The critical coupling of a confined well in three dimensions

(a) A particle in three dimensions is kept in r < 1, with ψ = 0 at r = 1. It has H = p² − λv, with ħ = 1 and v = 1. Enclose the coupling λ₁ above which it has a negative level.
(b) Enclose the coupling λ₁ above which it has a negative level with angular momentum ℓ = 1. The rest is as in (a).
(c) Enclose the coupling λ₁ above which it has a negative level with angular momentum ℓ = 2. The rest is as in (a).

Bounds are rounded outwards (lower ones down, upper ones up), and β is rounded up. Gaps and percentages come from the rounded numbers as printed.

(a) The lowest state f is radial. Here ∇²f = f″ + 2f′/r, with weight r². The wall sets f(1) = 0. Let G invert f ↦ −∇²f; here Grⁿ = (1 − rⁿ⁺²)/((n + 2)(n + 3)). Then 1/λ₁ is the top eigenvalue of the positive Birman–Schwinger operator K = Gv. The trace of K is (Gv)(0) = 1/6, so λ₁ ≥ 6.

For f > 0 and g = Kf, −∇²g = vf, so Barta's inequality and the Rayleigh quotient of g give inf f/g ≤ λ₁ ≤ ∫vfg/∫vg². Integrals use ∫rⁿ = 1/(n + 3) with the weight.

With f = 1 − r², vf = 1 − r² and g = (1/60)h, where h = 7 − 10r² + 3r⁴.
  (7 − 3r²)(f/g − 60/7) = 180r²/7 ≥ 0
  ∫vfh = 7/3 − 17/5 + 13/7 − 1/3 = 16/35
  ∫vh² = 49/3 − 28 + 142/7 − 20/3 + 9/11 = 640/231
So λ₁ ≥ 60/7 > 8.5714 and λ₁ ≤ 60·(16/35)/(640/231) = 99/10 = 9.9.

With f = 7 − 10r² + 3r⁴, vf = 7 − 10r² + 3r⁴ and g = (1/42)h, where h = 31 − 49r² + 21r⁴ − 3r⁶.
  (31 − 18r² + 3r⁴)(f/g − 294/31) = 1386r²/31 − 882r⁴/31 = r²(1386/31 − 882r²/31) ≥ 0
  ∫vfh = 217/3 − 653/5 + 730/7 − 42 + 93/11 − 9/13 = 176896/15015
  ∫vh² = 961/3 − 3038/5 + 529 − 748/3 + 735/11 − 126/13 + 3/5 = 7168/143
So λ₁ ≥ 294/31 > 9.4838 and λ₁ ≤ 42·(176896/15015)/(7168/143) = 691/70 < 9.8715.

By the trace, K's other eigenvalues are at most 1/6 − 70/691 ≤ 0.066 = β. This f has ∫vf² = 49/3 − 28 + 142/7 − 20/3 + 9/11 = 640/231, and Temple's inequality for K gives λ₁ ≥ (∫vfg − β∫vf²)/(∫vg² − β∫vfg) = (88448/315315 − 0.066·(640/231))/(256/9009 − 0.066·(88448/315315)) > 9.8610.

So 9.8610 ≤ λ₁ ≤ 9.8715, a gap of 0.11% of λ₁ itself. Numerically (uncertified) λ₁ ≈ 9.86960. On the same scale the lower bounds 6.0000, 8.5714, 9.4838 and 9.8610 miss it by 39%, 13%, 3.9% and 0.087%, and the upper bounds 9.9000 and 9.8715 by 0.31% and 0.019%.

(b) Writing ψ = rYf(r), with Y a spherical harmonic, makes f a radial function in 5 dimensions, with ∇²f = f″ + 4f′/r and weight r⁴. Let G invert f ↦ −∇²f; here Grⁿ = (1 − rⁿ⁺²)/((n + 2)(n + 5)). The trace of K is (Gv)(0) = 1/10, so λ₁ ≥ 10.

Integrals use ∫rⁿ = 1/(n + 5) with the weight.

With f = 1 − r², vf = 1 − r² and g = (1/140)h, where h = 9 − 14r² + 5r⁴.
  (9 − 5r²)(f/g − 140/9) = 700r²/9 ≥ 0
  ∫vfh = 9/5 − 23/7 + 19/9 − 5/11 = 592/3465
  ∫vh² = 81/5 − 36 + 286/9 − 140/11 + 25/13 = 7552/6435
So λ₁ ≥ 140/9 > 15.555 and λ₁ ≤ 140·(592/3465)/(7552/6435) = 2405/118 < 20.382.

With f = 9 − 14r² + 5r⁴, vf = 9 − 14r² + 5r⁴ and g = (1/270)h, where h = 133 − 243r² + 135r⁴ − 25r⁶.
  (133 − 110r² + 25r⁴)(f/g − 91/5) = 47/5 + 652r² − 455r⁴ = r²(652 − 455r²) + 47/5 ≥ 0
  ∫vfh = 1197/5 − 4049/7 + 5282/9 − 3330/11 + 1025/13 − 25/3 = 704768/45045
  ∫vh² = 17689/5 − 9234 + 10551 − 72260/11 + 30375/13 − 450 + 625/17 = 2540544/12155
So λ₁ ≥ 91/5 = 18.2 and λ₁ ≤ 270·(704768/45045)/(2540544/12155) < 20.212.

So 18.200 ≤ λ₁ ≤ 20.212, a gap of 10% of λ₁ itself. Numerically (uncertified) λ₁ ≈ 20.1907. On the same scale the lower bounds 10.000, 15.555 and 18.200 miss it by 50%, 23% and 9.9%, and the upper bounds 20.382 and 20.212 by 0.95% and 0.11%.

(c) Writing ψ = r²Yf(r), with Y a spherical harmonic, makes f a radial function in 7 dimensions, with ∇²f = f″ + 6f′/r and weight r⁶. Let G invert f ↦ −∇²f; here Grⁿ = (1 − rⁿ⁺²)/((n + 2)(n + 7)). The trace of K is (Gv)(0) = 1/14, so λ₁ ≥ 14.

Integrals use ∫rⁿ = 1/(n + 7) with the weight.

With f = 1 − r², vf = 1 − r² and g = (1/252)h, where h = 11 − 18r² + 7r⁴.
  (11 − 7r²)(f/g − 137/6) = 5/6 + 959r²/6 ≥ 0
  ∫vfh = 11/7 − 29/9 + 25/11 − 7/13 = 752/9009
  ∫vh² = 121/7 − 44 + 478/11 − 252/13 + 49/15 = 9344/15015
So λ₁ ≥ 137/6 > 22.83 and λ₁ ≤ 252·(752/9009)/(9344/15015) = 4935/146 < 33.81.

With f = 11 − 18r² + 7r⁴, vf = 11 − 18r² + 7r⁴ and g = (1/462)h, where h = 181 − 363r² + 231r⁴ − 49r⁶.
  (181 − 182r² + 49r⁴)(f/g − 28) = 14 + 1862r² − 1372r⁴ = r²(1862 − 1372r²) + 14 ≥ 0
  ∫vfh = 1991/7 − 2417/3 + 10342/11 − 7238/13 + 833/5 − 343/17 = 2194688/255255
  ∫vh² = 32761/7 − 43802/3 + 19581 − 185444/13 + 5929 − 22638/17 + 2401/19 = 10517504/88179
So λ₁ ≥ 28 and λ₁ ≤ 462·(2194688/255255)/(10517504/88179) < 33.31.

So 28.00 ≤ λ₁ ≤ 33.31, a gap of 16% of λ₁ itself. Numerically (uncertified) λ₁ ≈ 33.217. On the same scale the lower bounds 14.00, 22.83 and 28.00 miss it by 58%, 31% and 16%, and the upper bounds 33.81 and 33.31 by 1.8% and 0.28%.